The 3dδ level of NaHe¹²⁺ at R = 0.3 bohr

An electron in ℝ³ has H = −½Δ − 11/r_A − 2/r_B in atomic units, with A and B fixed 0.3 apart. In ξ = (r_A+r_B)/0.3 and η = (r_B−r_A)/0.3, 3dδ has axial angular momentum m = 2, no node in ξ and no node in η. We enclose the 3dδ eigenvalue E.

Bounds are rounded outwards (lower ones down, upper ones up). Gaps and percentages come from the printed numbers, unless stated otherwise.

At R = 0 the level is the 3d state of charge 13, at −169/18. At large R, 3dδ becomes A's n = 3 parabolic state with n₁ = 0, n₂ = 0, at −121/18. The united-atom series −169/18 + (7436/2835)R² estimates −9.153, without proof.

With E = −(200/9)p², 2r_Ar_B(H−E) splits into
X = −∂(ξ²−1)∂ + 4/(ξ²−1) + p²(ξ²−1) − 3.9ξ on ξ > 1 and Y = −∂(1−η²)∂ + 4/(1−η²) + p²(1−η²) − 2.7η on |η| < 1.
Let α be X's lowest eigenvalue, and β Y's lowest. Both grow with p, and they cancel at the p of 3dδ. So any p and λ with α ≥ λ ≥ −β prove E ≥ −(200/9)p², and the reverse inequalities prove the reverse.

For a lower bound take p = 0.645 and λ = −6.15, and put ν = 3.9/2p = 130/43 and x = 1.29(ξ−1). Expand in Laguerre functions, f = x e^(−x/2) Σ cₖLₖ⁽²⁾(x), whose squared norms go as the binomials C(k+2,2). X is the diagonal 2.58(k+3/2) − ν(ν−1) − 3.9, plus D†D with D = x d/dx + x/2 − 87/43, minus 2.58/(x+2.58). D†D is a sum of squares that link neighbouring k. The last term is −1 plus more squares, since f²x/(x+2.58) is the minimum of (f−d)² + xd²/2.58 over a second series d with coefficients dₖ. Dropping the squares that reach k ≥ 2 can only lower X + 6.15. It leaves a diagonal tail ≥ 4.16 and this form, exact in the proof and rounded here:
−0.9968c₀² + 4.750c₁² + (1.023c₀ + 3c₁)² + (c₀ − d₀)² + 3(c₁ − d₁)² + 1.163(d₀ − d₁)².
Gaussian elimination, here and below on the exact form, gives the pivots 2.16 (d₀), 0.588 (c₀), 3.05 (d₁), 0.707 (c₁). Each negative one counts an eigenvalue under λ, and with no negative pivot, α ≥ −6.15.

On series Σ (2l+1)uₗPₗ⁽²⁾(η) of associated Legendre functions, Y − 6.15 has the form Σ C(l+2,4)[(2l+1)(l²+l−8.85)uₗ² + 2.7(l+3)(uₗ−uₗ₊₁)² + 0.416025(l+3)(l+4)(uₗ−uₗ₊₂)²/(2l+3)]. Dropping the squares that reach l ≥ 6 leaves a tail ≥ 33.15 and this symmetric 4×4 band matrix:
l | diagonal | to l+1 | to l+2 | pivot
2 | 1.033 | −13.5 | −1.783 | 1.03
3 | 214.5 | −81 | −9.707 | 38.0
4 | 1872 | −283.5 | – | 1582
5 | 8436 | – | – | 8373
With no negative pivot, β ≥ 6.15 and E ≥ −(200/9)(0.645)² ≥ −9.25.

For an upper bound keep every square, but set the coefficients with k ≥ 2 or l ≥ 6 to zero, which can only raise α and β. At p = 0.64, λ = −6.2 and ν = 195/64, X + 6.2 gives
−1.097c₀² + 4.390c₁² + (1.047c₀ + 3c₁)² + 3(0.04688c₁)² + (c₀ − d₀)² + 3(c₁ − d₁)² + 1.172(d₀ − d₁)² + 4.688d₁²,
which is about −1.3 at (d₀, c₀, d₁, c₁) = (2, 5, 0, −1), so α < −6.2. Y − 6.2 gives Σ C(l+2,4)[(2l+1)(l²+l−8.9)uₗ² + 2.7(l+3)(uₗ−uₗ₊₁)² + 0.4096(l+3)(l+4)(uₗ−uₗ₊₂)²/(2l+3)], which is about −2.7 at (u₂, u₃, u₄, u₅) = (12, 1, 0, 0). So β < 6.2 and E < −9.10.

Keeping N Laguerre and L Legendre terms, and tuning p, gives these bounds on E. The spreads are the distances between the two bounds on α, and on β, at the true p.
N | L | α spread | β spread | lower | upper | gap/(−E) | time
0 | 0 | – | – | −14.9 | none | – | 6 ms
2 | 2 | 0.0002 | 0.4 | −9.71 | −9.18 | 5.8% | 7 ms
2 | 4 | 0.0002 | 9×10⁻⁵ | −9.18817 | −9.18787 | 0.0033% | 7 ms
3 | 6 | 7×10⁻⁶ | 2×10⁻⁹ | −9.1879485 | −9.1879407 | 8.5×10⁻⁵% | 7 ms
4 | 6 | 7×10⁻⁷ | 2×10⁻⁹ | −9.18794402 | −9.18794322 | 8.7×10⁻⁶% | 6 ms
The first row, with no squares, solves 6p + 1.95/p − 3.8025/p² = 1.6. With long cuts but one whole group of squares omitted, the bound is −12.7 without 2.7(1−η) (38% too low), −9.83 without the differences of the dₖ (7.0% too low), −9.72 without D†D (5.8% too low) and −9.59 without p²(1−η²) (4.4% too low). The estimate −9.153 was 0.38% too high.

Uncertified, the eigenfunctions of X and Y for 3dδ have ⟨ξ⟩ = 4.272, ⟨ξ²⟩ = 21.12, ⟨η⟩ = 0.128 and ⟨η²⟩ = 0.155. So ⟨1/r_A⟩ = (20/3)(4.272 + 0.128)/(21.12 − 0.155) = 1.40, ⟨1/r_B⟩ = (20/3)(4.272 − 0.128)/(21.12 − 0.155) = 1.32. Their unrounded values give ⟨−½Δ⟩ = 8.84 and, by the virial theorem, dE/dR = 1.2.

Going through the components of 3d, cuts that reach a gap of 0.01% before rounding give:
level | ξ, η nodes | p | N | L | E
3dσ | 0, 2 | 0.66 | 3 | 6 | [−9.6739, −9.6736]
3dπ | 0, 1 | 0.65 | 4 | 5 | [−9.4632, −9.4628]
3dδ | 0, 0 | 0.64 | 2 | 4 | [−9.1882, −9.1878]
This proves 3dσ < 3dπ < 3dδ.